Using the spin of an open shell in a 2-RDM bound: 4 electrons in 6 orbitals of Be₃ as a flat ring with equal angles and spacing 2.85 Å

Be₃, as a flat ring with equal angles and spacing 2.85 Å. It lies in the xz plane. We keep 4 electrons in 6 localized ROHF/cc-pVDZ orbitals of the triplet, and freeze the other 8. Filled in the mean field: 1 = σ(Be2–Be3). Half filled: 2 = σ*(Be2–Be3), 3 = πy(Be1–Be2–Be3). Empty: 4 = πy*(Be2–Be3), 5 = py(Be1), 6 = p(Be2).

H = Σ h_pq E_pq + ½ Σ (pq|rs)(E_pq E_rs − δ_qr E_ps), where E_pq = a_p†a_q + b_p†b_q, and a and b annihilate up and down electrons. Our bounds are for this finite model, defined by these rounded integrals, with h_pq = h_qp, (pq|rs) = (qp|rs) = (rs|pq) and all others zero. All energies are in millihartree.
h11 = −1087, h22 = −947, h33 = −846, h44 = −826, h55 = −613, h66 = −837, h16 = −62, h26 = −47, h35 = 58
(11|11) = 292, (11|22) = 250, (11|33) = 242, (11|44) = 264, (11|55) = 191, (11|66) = 280, (22|22) = 254, (22|33) = 222, (22|44) = 253, (22|55) = 183, (22|66) = 258, (33|33) = 227, (33|44) = 239, (33|55) = 198, (33|66) = 233, (44|44) = 274, (44|55) = 181, (44|66) = 261, (55|55) = 321, (55|66) = 189, (66|66) = 383
(12|12) = 69, (13|13) = 35, (14|14) = 29, (15|15) = 7, (16|16) = 39, (23|23) = 22, (24|24) = 42, (25|25) = 6, (26|26) = 41, (34|34) = 71, (35|35) = 31, (36|36) = 9, (45|45) = 18, (46|46) = 12, (56|56) = 4
(11|16) = 28, (11|26) = 23, (11|35) = −29, (22|16) = 4, (22|26) = 6, (22|35) = −24, (33|16) = 18, (33|26) = 18, (33|35) = −14, (44|16) = 11, (44|26) = 14, (44|35) = −34, (55|16) = 17, (55|26) = 19, (55|35) = 49, (66|12) = 74, (66|16) = 33, (66|26) = −15, (66|34) = 65, (66|35) = −26, (66|45) = −33
(12|16) = 11, (12|26) = −27, (12|34) = 66, (12|45) = −33, (13|15) = −14, (13|24) = 35, (13|36) = 3, (13|46) = 9, (13|56) = −1, (14|23) = 24, (14|25) = −12, (14|36) = 6, (14|46) = −4, (14|56) = −2, (15|24) = −15, (15|46) = −3, (16|26) = 27, (16|34) = 13, (16|35) = 2, (16|45) = −5, (23|25) = −10, (23|36) = 5, (23|46) = −4, (23|56) = −1, (24|36) = −1, (24|46) = 7, (24|56) = 1, (25|36) = −1, (25|46) = 3, (26|34) = −23, (26|35) = 2, (26|45) = 12, (34|45) = −35, (36|46) = 7, (36|56) = −3, (46|56) = −4

How cheaply can we narrow the window on the energy E of the lowest triplet, and how much comes from its spin alone? The variational 2-RDM (two-electron reduced density matrix) lower bound, or bootstrap, is a semidefinite program. Its unknowns are the one- and two-body moments (expectation values), and it minimizes ⟨H⟩ under conditions that the true state meets. The moments that it finds, the minimizer, need not be those of any state. They can be taken real, and averaged over spin rotations and the changes of orbitals' signs that leave H unchanged. For an open shell, averaging over rotations makes the program smaller but the bound weaker. We start with the sum rules ⟨N⟩ = 4, ⟨E_pq N⟩ = 4⟨E_pq⟩ and ⟨S²⟩ = 2, and with ⟨O†O⟩ ≥ 0 for every O that removes two electrons (the P condition), adds two (Q) or moves one (G). Our plan from the start is to take the state with Sz = S in place of the average over rotations. In the first step we compare that with some cheap conditions, and then we set a target for the gap. At each later step we try further conditions, going on to larger ones, up to a limit, if none gains much. We shortlist them by their results, and from that list keep the cheapest that meets the target, or else the cheapest that gains at least two thirds as much as the best.

For orbital 1, say, α1 = a1†a1, β1 = b1†b1, α1′ = 1 − α1, n1 = E11, m1 = 2 − n1, q1 = n1 − 1, S1 is its spin, and s1 and d1 project on single and double occupation. A configuration lists the number of electrons in each orbital. The upper bound comes from a trial state, here the lowest triplet eigenvector, at −2636.364. Its main configurations, with their weights rounded down, are 211000 82.8%, 120100 10.4%, 102100 1.5%, 210100 0.81%, 011200 0.74%, 121000 0.66%. Numbers are computed in floating point unless they are called proved. Proved bounds are rounded outwards. Unproved energies and gains can be off by 1 in their last digit, as we round them so that they add up. Working uses the printed numbers, an expectation value given without working uses the unrounded moments, and a 0 may be a small number rounded.

Step 1. P, Q and G give −2645.270, which leaves a gap of 8.906. We show a few of the moments, rounded, in units of 10⁻⁴. We mostly pick ones that differ a lot from the trial state's, or that a test below depends on.
moment | meaning | trial state | minimizer
d6 | p(Be2) doubly occupied | 114 | 266
q2 | excess electrons in σ*(Be2–Be3) | 874 | 2424
q3 | excess electrons in πy(Be1–Be2–Be3) | −1081 | −2530
S1·S2 | spin correlation of σ(Be2–Be3) and σ*(Be2–Be3) | −24 | 163
S1·S3 | spin correlation of σ(Be2–Be3) and πy(Be1–Be2–Be3) | 39 | 302
S3·S6 | spin correlation of πy(Be1–Be2–Be3) and p(Be2) | 12 | 71
E41E32 | electrons from σ(Be2–Be3) to πy*(Be2–Be3) and from σ*(Be2–Be3) to πy(Be1–Be2–Be3) | −15 | −985
Against the trial state, the minimizer changes the terms of H that move no electrons by −2.18. Among the others, it saves most on moving two electrons from σ(Be2–Be3) and σ*(Be2–Be3) to πy(Be1–Be2–Be3) and πy*(Be2–Be3) (−7.78), then a pair from σ*(Be2–Be3) to πy*(Be2–Be3) (−3.17), then a pair from σ(Be2–Be3) to πy(Be1–Be2–Be3) (−2.42).

In this step we search separately for inequalities that involve the total spin, and reserve up to two numbered tests for them, even if other kinds of test promise more. To find the other numbered tests, we scan thousands of simple inequalities at the minimizer, and pick a few that it breaks, favouring short ones with a large estimated gain.

(1) While σ(Be2–Be3) holds one electron, the other orbitals have spin ½ or 3/2, to make 1 in all. Then S1·S = ½(S² + S1² − (S − S1)²) is 1 or −½. So S1·S ≤ s1.
⟨S1·S⟩ = ⟨¾ s1 + S1·S2 + S1·S3 + S1·S4 + S1·S5 + S1·S6⟩ = ¾(1998) + 163 + 302 + 379 + 5 + 35 = 2382.5
⟨s1 − S1·S⟩ = 1998 − 2382.5 = −384.5, which is impossible. The trial state gives 17.5.

(2) X = α3 + β6 − α6 takes integer values, so X(X − 1) ≥ 0.
⟨½X(X − 1)⟩ = ⟨α6 − α3α6 + α3β6 − α6β6⟩ = 276 − 131 + 83 − 266 = −38, which is impossible. The trial state gives 43. Mixing in 38/81 ≈ 47% of the trial state would repair it, so alone it can close at most that much of the gap.

(3) An orbital that is empty or doubly occupied acts as a spin ½ (Anderson's pseudospin), which adding a pair flips. W = ¼[(n1 − 1)(n2 − 1) + (E12² + E21²)] is a product of the pseudospins of σ(Be2–Be3) and σ*(Be2–Be3). It is ¼ or −¾ if neither is singly occupied, and otherwise 0. So W ≤ ¼(1 − s2).
⟨¼(1 − s2) − W⟩ = ⟨¼ − ¼ q2 − ¼ s2 + ¼ m1q2 − ½ E21²⟩ = 2500 − ¼(2424) − ¼(7454) + ¼(−95) − ½(223) ≈ −105, which is impossible. The trial state gives 352.

Erdahl's T1 condition is ⟨O†O + OO†⟩ ≥ 0 for any sum O of products of three annihilators. The three-body terms cancel. T2 is like T1, but for products of a creator followed by two annihilators. T2′ extends T2 by letting each of its two squares add its own single annihilators, on any of the same orbitals, to O. Braces limit O to some orbitals. Three sets in braces give the orbitals for each of O's three factors. We can ask that a few orbitals have a positive reduced density matrix, with only the electron numbers and spins that the other orbitals can complete. Its higher moments are new unknowns, shared with any other condition on those orbitals.
A condition's cost is its number of Lagrange multipliers: one for an equation or inequality, and r(r + 1)/2 for each spin block with r rows, which makes 2034 for P, Q and G. Its least eigenvalue is that of its matrix at the current minimizer, in the moments' units, with a row for each distinct product of operators. Its gain is the rise in the bound when we add it and solve again. A density matrix has a row for each allowed state. Higher moments are chosen to make the least eigenvalue as large as possible, even where kept conditions share them.
Instead of averaging over rotations, we can take the member |ψ⟩ of the multiplet with Sz = S. Its up and down moments are then separate unknowns, the sum rules say that N↑ − 3, N↓ − 1 and S₊ = Σ a_p†b_p annihilate it, and each block has one change in Sz instead of one spin.
To search for good orbitals for a type of condition, we estimate the gains of many choices, solve with up to three of the most promising, and list the best. Other candidates may just take the orbitals of a numbered test. In all we solve with 17 conditions, and list 11.
condition | cost | least eigenvalue | gain
(2) alone | 1 | – | 0.140
(1) alone | 1 | – | 0.351
(1) for every choice of orbitals | 6 | – | 0.528
density matrix of {1,2} | 14 | −555 | 1.810
density matrix of {3,6} | 14 | −33 | 0.314
(3) for every choice of orbitals | 30 | – | 0.213
T2′ on {1,3,4}†{2}{2,3} | 159 | −287 | 0.906
T1 on {1,2}{2,6}{1,3,4,6} | 281 | −245 | 1.506
T2 on {1,2,6} | 423 | −190 | 0.881
T2 on {1,3,4,6}†{2,6}{2,3,6} | 606 | −308 | 1.683
P, Q and G for Sz = S | 5772 | – | 8.622
Taking Sz = S gains most in this table, but we put a low cap on the others' cost. Adding all of T1 instead would gain 4.387 at a cost of 2695. As planned, we take Sz = S from now on, and the gap falls to 0.284. We set a target of 0.02.

Step 2.
moment | meaning | trial state | minimizer
m1n5 | holes in σ(Be2–Be3) times electrons in py(Be1) | 39 | 59
q3n6 | excess electrons in πy(Be1–Be2–Be3) times electrons in p(Be2) | −87 | −103
α4 − β4 | spin density of πy*(Be2–Be3) | 1357 | 1347
α6 − β6 | spin density of p(Be2) | 52 | 66
E62E43 | electrons from σ*(Be2–Be3) to p(Be2) and from πy(Be1–Be2–Be3) to πy*(Be2–Be3) | 278 | 347

The negative eigenvalues of the whole T1 matrix, over spin orbitals, add up to −129 in those units, with most weight on products of the orbitals 124 (10%), 236 (9%), 146 (8%) and 136 (7%). Those of T2 add up to −684, led by 2†16 (3%), 6†14 (3%), 1†23 (2%) and 2†14 (2%).

(4) This tests the amplitude for moving an electron from πy(Be1–Be2–Be3) to py(Be1) with the T1 operators u = a2b3a6, v = a1b4a6 and w = a2b5a6, writing (u,v) for ⟨u†v + vu†⟩.
(u,u) = ⟨α2β3α6 + α2′β3′α6′⟩ = ⟨1 − α2 − β3 − α6 + α2β3 + α2α6 + β3α6⟩ = 10000 − 9707 − 162 − 205 + 8 + 81 + 1 = 16
(v,v) = ⟨α1β4α6 + α1′β4′α6′⟩ = ⟨α1′ − α1′β4 − α1′α6 + β4α6⟩ = 161 − 76 − 81 + 3 = 7
(w,w) = ⟨α2β5α6 + α2′β5′α6′⟩ = ⟨1 − α2 − β5 − α6 + α2β5 + α2α6 + β5α6⟩ = 10000 − 9707 − 17 − 205 + 1 + 81 + 0 = 153
(u,v) = ⟨a1†b4†b3a2⟩ = −6
(u,w) = ⟨−b5†b3 + b5†b3α2 + b5†b3α6⟩ = −(−52) + (−3) + 0 = 49
(v,w) = ⟨a2†b5†b4a1⟩ = 2
For O = 3u + 2v − w, (O,O) = 9(16) + 4(7) + 153 + 12(−6) − 6(49) − 4(2) = −49, which is impossible. The trial state gives 17.1.

Spin-resolved P, Q and G count only the part of O|ψ⟩ whose spin equals its Sz = M ≥ 0. With O′ = [S₊, O] and O″ = [S₊, O′], its squared norm is ⟨O†O⟩ − ⟨O′†O′⟩/(2M + 2) + ⟨O″†O″⟩/(2(2M + 2)(2M + 3)).
We solve with 16 conditions, and list 11.
condition | cost | least eigenvalue | gain
(4) with any coefficients | 6 | −3.8 | 0.016
T2 on {1,2} | 116 | 55 | 0.000
T2′ on {1,2} | 216 | 13 | 0.000
density matrices of all pairs | 315 | – | 0.000
T1 on {6}{1,2}{3,4,5} | 384 | −5.8 | 0.043
T1 on {1,2,4,6} | 620 | −8.2 | 0.009
T1 on {3,4}{1,2,6}{1,2,6} | 642 | −17 | 0.051
T2 on {2,6}†{1,2}{3,4} | 672 | −6.5 | 0.007
spin-resolved Q | 906 | 0 | 0.000
spin-resolved P | 906 | −14 | 0.008
spin-resolved G | 3960 | −6.4 | 0.051
We keep T1 on {6}{1,2}{3,4,5}, and the gap falls to 0.241.

Step 3. The unit is now 10⁻⁵.
moment | meaning | trial state | minimizer
m1n5 | holes in σ(Be2–Be3) times electrons in py(Be1) | 390 | 588
q3n6 | excess electrons in πy(Be1–Be2–Be3) times electrons in p(Be2) | −867 | −1018
α1 − β1 | spin density of σ(Be2–Be3) | 14029 | 13942
α6 − β6 | spin density of p(Be2) | 516 | 644
E62E43 | electrons from σ*(Be2–Be3) to p(Be2) and from πy(Be1–Be2–Be3) to πy*(Be2–Be3) | 2779 | 3356

The negative eigenvalues of T1 add up to −982, led by 124 (11%), 236 (8%), 146 (7%) and 136 (7%). Those of T2 add up to −5616, led by 2†16 (3%), 1†23 (3%), 4†36 (3%) and 6†24 (2%).

(5) This tests the amplitude for moving an electron from πy(Be1–Be2–Be3) to py(Be1) with the T1 operators u = a3a4a6, v = a1a2a6, w = a2a3a4 and x = a4a5a6.
(u,u) = ⟨α3α4α6 + α3′α4′α6′⟩ = ⟨1 − α3 − α4 − α6 + α3α4 + α3α6 + α4α6⟩ = 368
(v,v) = ⟨α1α2α6 + α1′α2′α6′⟩ = ⟨α1′ − α1′α2 − α1′α6 + α2α6⟩ = 84
(w,w) = ⟨α2α3α4 + α2′α3′α4′⟩ = ⟨1 − α2 − α3 − α4 + α2α3 + α2α4 + α3α4⟩ = 725
(x,x) = ⟨α4α5α6 + α4′α5′α6′⟩ = ⟨1 − α4 − α5 − α6 + α4α5 + α4α6 + α5α6⟩ = 83685
(u,v) = ⟨a3†a4†a2a1⟩ = −15
(u,w) = ⟨−a6†a2 + a6†a2α3 + a6†a2α4⟩ = 27
(u,x) = ⟨a5†a3 − a5†a3α4 − a5†a3α6⟩ = −5615
(v,w) = ⟨−a3†a4†a6a1⟩ = 141
(v,x) = ⟨a4†a5†a2a1⟩ = −327
(w,x) = ⟨a5†a6†a3a2⟩ = 713
For O = 14u + 7v − 3w + x, (O,O) = 196(368) + 49(84) + 9(725) + 83685 + 196(−15) − 84(27) + 28(−5615) − 42(141) + 14(−327) − 6(713) = −10752, which is impossible. The trial state gives 1108.

We solve with 23 conditions, and list 12. From a long list like this one we also drop some at random, but never the best of all.
condition | cost | least eigenvalue | gain
(5) alone | 1 | – | 0.009
(5) with any coefficients | 10 | −43 | 0.009
T2 on {1,2} | 116 | 545 | 0.000
T1 on {2}{1,2,6}{3,4,5} | 504 | −128 | 0.040
T1 on {1,2,4,6} | 620 | −53 | 0.005
T1 on {3,4}{1,2,6}{1,2,6} | 642 | −136 | 0.040
spin-resolved Q | 906 | 0 | 0.000
spin-resolved P | 906 | −136 | 0.010
T2 on {2,6}†{3,4}{1,2,6} | 1488 | −50 | 0.023
T1 on {1,2,3,4,6} | 2660 | −144 | 0.054
T2 on {1,2,6}†{3,4}{1,2,6} | 3312 | −144 | 0.065
spin-resolved G | 3960 | −64 | 0.040
We keep T1 on {1,2,3,4,6}, and the gap falls to 0.187.

Step 4.
moment | meaning | trial state | minimizer
m1n5 | holes in σ(Be2–Be3) times electrons in py(Be1) | 390 | 557
n5n6 | electrons in py(Be1) times electrons in p(Be2) | 21 | 104
α1 − β1 | spin density of σ(Be2–Be3) | 14029 | 13970
α6 − β6 | spin density of p(Be2) | 516 | 569
E62E43 | electrons from σ*(Be2–Be3) to p(Be2) and from πy(Be1–Be2–Be3) to πy*(Be2–Be3) | 2779 | 3090
Against the trial state, the minimizer changes the terms of H that move no electrons by +0.256. Among the others, it saves most on moving two electrons from σ*(Be2–Be3) and πy(Be1–Be2–Be3) to πy*(Be2–Be3) and p(Be2) (−0.138), then two electrons from σ(Be2–Be3) and σ*(Be2–Be3) to πy*(Be2–Be3) and py(Be1) (−0.103), then two electrons from σ(Be2–Be3) to πy(Be1–Be2–Be3) and py(Be1) (−0.088).

The negative eigenvalues of T1 add up to −696, led by 125 (8%), 236 (7%), 136 (7%) and 124 (7%). Those of T2 add up to −4080, led by 6†36 (2%), 2†16 (2%), 6†16 (2%) and 2†36 (2%).

(6) This tests the amplitude for moving an electron from πy(Be1–Be2–Be3) to py(Be1) with the T1 operators u = a1a2a5, v = a1a5a6 and w = a1a2a3.
(u,u) = ⟨α1α2α5 + α1′α2′α5′⟩ = ⟨α1′ − α1′α2 − α1′α5 + α2α5⟩ = 372
(v,v) = ⟨α1α5α6 + α1′α5′α6′⟩ = ⟨α1′ − α1′α5 − α1′α6 + α5α6⟩ = 764
(w,w) = ⟨α1α2α3 + α1′α2′α3′⟩ = ⟨α1′ − α1′α2 − α1′α3 + α2α3⟩ = 83654
(u,v) = ⟨a6†a2α1′ − a6†a2α5⟩ = 41
(u,w) = ⟨−a5†a3α1′ + a5†a3α2⟩ = −5725
(v,w) = ⟨a5†a6†a3a2⟩ = 604
For O = 15u − 2v + w, (O,O) = 225(372) + 4(764) + 83654 − 60(41) + 30(−5725) − 4(604) = −6216, which is impossible. The trial state gives 1962.

We solve with 15 conditions, and list 12.
condition | cost | least eigenvalue | gain
(6) with any coefficients | 6 | −28 | 0.005
density matrices of all pairs | 315 | – | 0.000
T1 on {3,4,5,6} | 620 | −23 | 0.003
spin-resolved Q | 906 | 0 | 0.000
spin-resolved P | 906 | −140 | 0.014
T1 on {1,2,4}{1,2,4}{3,4,5} | 1048 | −27 | 0.012
T2′ on {3,4,5} | 1896 | −11 | 0.001
T2 on {1,2,6}†{3,4}{1,2,6} | 3312 | −54 | 0.027
spin-resolved G | 3960 | −61 | 0.036
all of T1 | 8610 | −101 | 0.171
T2′ on {1,2,3,6} | 9912 | −7.0 | 0.005
T2′ on {2,5,6}†{1,2,3}{2,3,4,6} | 10656 | −39 | 0.013
We keep all of T1, and the gap falls to 0.016.

That meets the target. All three spin-resolved conditions, in place of our additions, would leave 0.231. Leaving out each addition in turn would lose 0.000, 0.000 and 0.171. So T1 on {1,2,3,4,6}, the costliest that the target can spare, could now be dropped, which would save 2660 and leave a gap of 0.016. For comparison, P, Q and G for Sz = S would leave 0.000 with all of T2′ at a cost of 109632.

For the conditions that we kept, the Lagrange multipliers write H as a constant plus terms with nonnegative expectation values (a sum-of-squares certificate, too long to print). Rounding them and the trial state, checking in exact arithmetic and rounding the result outwards proves −2636.381 ≤ E ≤ −2636.364.
Evaluating the certificate in the trial state shows where the remaining gap is, rounded so as to add up: 0.003 in P, 0.005 in G and 0.008 in all of T1. The other conditions have under 0.001 each.